The head of the 1 ← 0 band of ³¹P¹²⁷I

For the ³Σ⁻ state of ³¹P¹²⁷I, with electron spin ignored, let ρ = r/(2.399 Å) > 0 be the scaled bond length and z = 1 − 1/ρ. At rotational quantum number J, in cm⁻¹,

H_J = 0.1176(−d²/dρ² + J(J + 1)/ρ²) + V, V = 280900z² − 393000z³ − 288000z⁴ − 856000z⁵ + 20000000z⁶.

The constant B = 0.1176 belongs to the reduced mass 24.897 u. V was fitted to CCSD(T)/def2-TZVPP energies from 2.18 to 2.72 Å (rms error 1 cm⁻¹ about its unrounded minimum) and made to keep a single well outside that range; the rounded numbers define H_J.

Its eigenvalues are E(v, J), v = 0, 1, …. The R branch has lines R(J) = E(1, J + 1) − E(0, J). Find a J at which they stop rising and turn back, and prove it. All claims are about this model, not about experiment.

Bounds, including derived ones, are rounded outwards (lower ones down, upper ones up). Widths come from the rounded bounds, not all of which are printed.

An uncertified grid solution has rotational constants B₀ = 0.1173250 and B₁ = 0.1167722. With m = J + 1 the lines are then near 360.63 + 0.2340972m − 0.0005528m², highest at J ≈ 210.7. The centrifugal term −4Dm³, with D = 0.1176²/280900 = 4.92×10⁻⁸, moves this to 191.0, and the grid's own lines peak at J = 185. A proof needs opposite signs for

R(185) − R(184) = E(1, 186) − E(1, 185) − E(0, 185) + E(0, 184),
R(186) − R(185) = E(1, 187) − E(1, 186) − E(0, 186) + E(0, 185).

Upper bounds alone decide neither. Sharp lower bounds up to v = 1 need a rough one on v = 2. Sturm's theorem gives V ≥ 209000(z + 0.003)² − 8 on z < 1. This Kratzer potential has the exact levels 209000·1.003²·(1 − g/n²) − 8, with g = 209000/0.1176 = 1777210.88 and n = v + ½ + √(g + (J + ½)²). Hence E(2, 184) ≥ 4707.8 (n = 1348.327305), E(2, 185) ≥ 4749.7 (n = 1348.464760), E(2, 186) ≥ 4791.8 (n = 1348.602943) and E(2, 187) ≥ 4834.1 (n = 1348.741856).

At J = 186, the 2 functions ρ^(1496.4 + k) exp(−1470ρ), k = 0, 1, have Ritz values θ = 4202.087, 4543.252, rounded up. The residuals (H − θᵢ)φᵢ of the Ritz vectors have the Gram matrix

G ≈ [35.17, −15.01; −15.01, 136.0].

The distances to 4791.8 are d = 589.7, 248.5. Lehmann's lower bounds are the eigenvalues of the matrix form of Temple's formula,

θᵢδᵢⱼ − Gᵢⱼ/√(dᵢdⱼ) ≈ [4202.027, 0.039; 0.039, 4542.704],

namely E(0, 186) ≥ 4202.026 and E(1, 186) ≥ 4542.704.

The table's first two rows take their upper bounds from ρ^1496.4 to ρ^1497.4, times exp(−1470ρ), and each later row adds one power at either end. Widths of enclosures are relative to 2B = 0.2352, the spacing of lines near the band's origin. Bounds that are not printed are kept to 7 decimals. Lehmann's times leave out optimizing the Kratzer potential and the exponents.

lower bounds | width of E(0, 186) | width of E(1, 186) | R(185) − R(184) | R(186) − R(185) | time
Kratzer | 8920% | 24000% | [−78, 78] | [−78, 78] | 200 ms
Lehmann, 2 functions | 26% | 233% | [−0.7, 0.7] | [−0.7, 0.7] | 20 ms
Lehmann, 4 functions | 0.14% | 224% | [−0.6, 0.6] | [−0.6, 0.6] | 20 ms
Lehmann, 6 functions | 0.013% | 0.21% | [0.0004, 0.0016] | [−0.0010, 0.0001] | 30 ms
Lehmann, 8 functions | 8.5×10⁻⁵% | 0.0039% | [0.001014, 0.001031] | [−0.000445, −0.000424] | 30 ms
Lehmann, 10 functions | 4.3×10⁻⁵% | 0.00013% | [0.0010228, 0.0010235] | [−0.0004339, −0.0004331] | 40 ms

Both signs are first decided with 8 functions. The last row gives

J | E(0, J) | E(1, J + 1) | R(J)
184 | [4117.5437050, 4117.5437051] | [4500.9709596, 4500.9709598] | [383.4272545, 383.4272548]
185 | [4159.6912122, 4159.6912123] | [4543.1194899, 4543.1194902] | [383.4282776, 383.4282780]
186 | [4202.0526310, 4202.0526311] | [4585.4804752, 4585.4804755] | [383.4278441, 383.4278445]

So the R branch of ³¹P¹²⁷I turns back at J = 185, about 22.8 cm⁻¹ above the band's origin. The rigid estimate 210.7 is 26 lines too late, and the corrected one, 191.0, is 6 lines too late.

Gaps and ratios use the printed bounds unless stated. Intermediate decimals and uncertified values are each rounded from full precision.